Spin conditions in density-matrix bounds: SiCl at 2.5 Å, (11e, 8o)

The bond is stretched from 2.09 to 2.5 Å. H is the Coulomb Hamiltonian of 11 electrons in the 8 natural orbitals of a ²B₁ CASSCF/cc-pVDZ solution, with 10 inner orbitals (6 a₁, 2 b₁, 2 b₂) kept full. This finite model is defined by its integrals in double precision, and its lower bounds say nothing about the continuum.

Orbitals (C2v labels; main atomic weights):
1 (a₁): Cl 3sσ
2 (b₁), 3 (b₂): Cl 3pπ
4 (a₁): σ; Cl 3p 52%, Si 3s 40%
5 (a₁): σ*; Si 3s 56%, Cl 3p 25%
6 (b₁), 7 (b₂): Si 3pπ
8 (a₁): σ*; Si 3p 66%, Cl 3p 21%

The determinant Φ with occupations |22222100⟩ and unpaired spins up lies at −748.3937 hartree. E is H's lowest doublet eigenvalue, in millihartree (mEh) from there, and −E will be called the correlation energy. How much does each way of imposing the spin tighten the lower bound, and can the bounds order the doublet and the quartet of this H?

Energy bounds are rounded outwards (lower ones down, upper ones up). The gaps and percentages that follow come from the printed numbers.

⟨H⟩ is linear in the one- and two-electron density matrices (the moments), so its minimum under conditions that every state obeys is a lower bound, here certified in interval arithmetic. The minimizing moments are called the optimum. With annihilators a, occupations n = a†a and their total N, ⟨B†B⟩ ≥ 0 for any linear combination B of monomials aa (D), a†a† (Q) or a†a (G). For aaa (T1) or a†aa (T2), the three-electron terms cancel in ⟨B†B + BB†⟩ ≥ 0. T2′ is ⟨B†B + CC†⟩ ≥ 0, where C is of type a†aa and B adds single annihilators to it.

Full CI (252 ²B₁ functions) gives a state Ψ with the leading weights |22222100⟩ 0.949, |22220120⟩ 0.014, |22202102⟩ 0.0066, |22211120⟩ 0.0066, |22220102⟩ 0.0058, |22121111⟩ 0.0046 and occupations 2.000, 1.996, 1.990, 1.969, 1.942, 1.003, 0.055, 0.045. Ψ proves E ≤ −38.127 and is numerically exact, so a lower bound's gap to that is its own slack. The lowest quartet (⁴A₂, led by |22221110⟩ 0.953, |22211111⟩ 0.016) is at most 78.264 and the lowest sextet (⁶B₁, led by |22121111⟩ 0.812, |22112111⟩ 0.144) is at most 320.2.

With only ⟨X(N − 11)⟩ = 0, for X = 1 or a†a, every spin is admitted. ⟨X(S_z − 1/2)⟩ = 0 admits every S ≥ 1/2. ⟨S²⟩ = 3/4 can also be put on spin-averaged moments. One can also fix ⟨S²⟩ together with any S_z of the doublet. In the top component, S_z = 1/2, which is Ψ's and has 6 ↑ and 5 ↓ electrons, ⟨S₋S₊⟩ = 3/4 − 1/2×3/2 = 0, so ⟨XS₊⟩ = 0 as well.

Lower bounds on E, with gaps over the correlation energy:
imposed | moments | DQG | DQG+T1 | DQG+T1+T2′ | seconds | ⟨S²⟩ at DQG
no spin | 352 | −45.58 (20%) | −40.93 (7.4%) | −38.345 (0.57%) | 0.1/0.2/2.2 | 0.86
S², averaged | 352 | −44.57 (17%) | −40.91 (7.3%) | −38.336 (0.55%) | 0.2/0.3/2.0 | 0.75
S_z = 1/2 alone | 876 | −41.67 (9.3%) | −39.508 (3.6%) | −38.185 (0.15%) | 0.8/1.4/7.9 | 0.79
S², S_z = 1/2, S₊ | 876 | −41.14 (7.9%) | −39.410 (3.4%) | −38.169 (0.11%) | 0.5/0.9/7.9 | 0.75

The top component closes 53% of the averaged DQG gap.

With S_z = 1/2 alone, the DQG optimum breaks ⟨XS₊⟩ = 0 for X = a†₆↓a₆↑.
term of XS₊ | Ψ | that optimum
a†₁↑a†₆↓a₆↑a₁↓ | 0.000 | 0.000
a†₂↑a†₆↓a₆↑a₂↓ | 0.000 | 0.000
a†₃↑a†₆↓a₆↑a₃↓ | −0.001 | −0.002
a†₄↑a†₆↓a₆↑a₄↓ | 0.000 | 0.001
a†₅↑a†₆↓a₆↑a₅↓ | 0.000 | 0.002
n₆↓ − n₆↑n₆↓ | 0.001 | 0.009
a†₆↓a†₇↑a₇↓a₆↑ | 0.000 | 0.006
a†₆↓a†₈↑a₈↓a₆↑ | 0.000 | 0.000
sum | 0.000 | 0.016

Even in the top component, the DQG optimum violates T1, for example on orbitals 4 [σ] and 5, 8 [σ*]. For B = a₈↓a₅↓a₄↓ (braces are anticommutators), {B†, B} = n₄↓n₅↓n₈↓ + (1−n₄↓)(1−n₅↓)(1−n₈↓) = 1 − n₄↓ − n₅↓ − n₈↓ + n₄↓n₅↓ + n₄↓n₈↓ + n₅↓n₈↓ has the mean 0.0005 in Ψ, but −0.0018 in that optimum. Alone, this inequality gives E ≥ −41.11, closing 1.0% of the gap.

There too, the DQG optimum violates T2, for example on orbitals 4 [σ], 5 [σ*], 6 [Si 3pπ] and 8 [σ*]. Take B₁ = a†₆↑a₈↓a₅↓ and B₂ = a†₆↑a₈↓a₄↓.
rounded mean of | Ψ | DQG
{B₁†, B₁} = n₅↓(1−n₆↑)n₈↓ + (1−n₅↓)n₆↑(1−n₈↓) = n₆↑ − n₅↓n₆↑ + n₅↓n₈↓ − n₆↑n₈↓ | 0.0174 | 0.0154
{B₂†, B₂} = n₄↓(1−n₆↑)n₈↓ + (1−n₄↓)n₆↑(1−n₈↓) | 0.0046 | 0.0013
{B₁†, B₂} = [(1−n₆↑)n₈↓ − n₆↑(1−n₈↓)]a†₅↓a₄↓ = −(n₆↑ − n₈↓)a†₅↓a₄↓ | −0.0088 | −0.0068
In the last column the cross term's size exceeds the Cauchy–Schwarz limit √(0.0154×0.0013) = 0.0045. For B = B₁ + 2B₂, ⟨B†B + BB†⟩ = 0.0154 + 4×0.0013 − 4×0.0068 = −0.0066, against 0.0006 in Ψ. Alone, this 2×2 block gives E ≥ −41.10, closing 1.3% of the gap.

With averaged moments, the DQG optimum violates T1, for example on orbitals 5 [σ*] and 6, 7 [Si 3pπ]. Take B₁ = a₇↓a₆↑a₅↑ and B₂ = a₇↑a₆↓a₅↑.
rounded mean of | averaged Ψ | DQG
{B₁†, B₁} = n₅↑n₆↑n₇↓ + (1−n₅↑)(1−n₆↑)(1−n₇↓) = 1 − n₅↑ − n₆↑ − n₇↓ + n₅↑n₆↑ + n₅↑n₇↓ + n₆↑n₇↓ | 0.008 | 0.005
{B₂†, B₂} = n₅↑n₆↓n₇↑ + (1−n₅↑)(1−n₆↓)(1−n₇↑) | 0.009 | 0.000
{B₁†, B₂} = [n₅↑ + (1−n₅↑)]a†₆↑a†₇↓a₇↑a₆↓ = a†₆↑a†₇↓a₇↑a₆↓ | 0.000 | 0.012
In the last column B₂ has a mean square of about zero, which by Cauchy–Schwarz leaves no room for such a cross term. For B = B₁ − B₂, ⟨B†B + BB†⟩ = 0.005 + 0.000 − 2×0.012 = −0.019, against 0.017 in the averaged Ψ.

The quartet is bounded with averaged moments and ⟨S²⟩ = 15/4. With the top component's bounds and the two trial energies, that encloses its height above the doublet.
conditions | quartet ≥ | at least | at most
DQG | 64.84 | 64.84 − (−38.127) = 102.967 | 78.264 − (−41.14) = 119.404
DQG+T1 | 73.20 | 73.20 − (−38.127) = 111.327 | 78.264 − (−39.410) = 117.674
DQG+T1+T2′ | 76.508 | 76.508 − (−38.127) = 114.635 | 78.264 − (−38.169) = 116.433
DQG proves that the doublet is the lower of the two in these orbitals, and the last rung pins the splitting to a width of 1.798, or 1.5% of the trial energies' difference.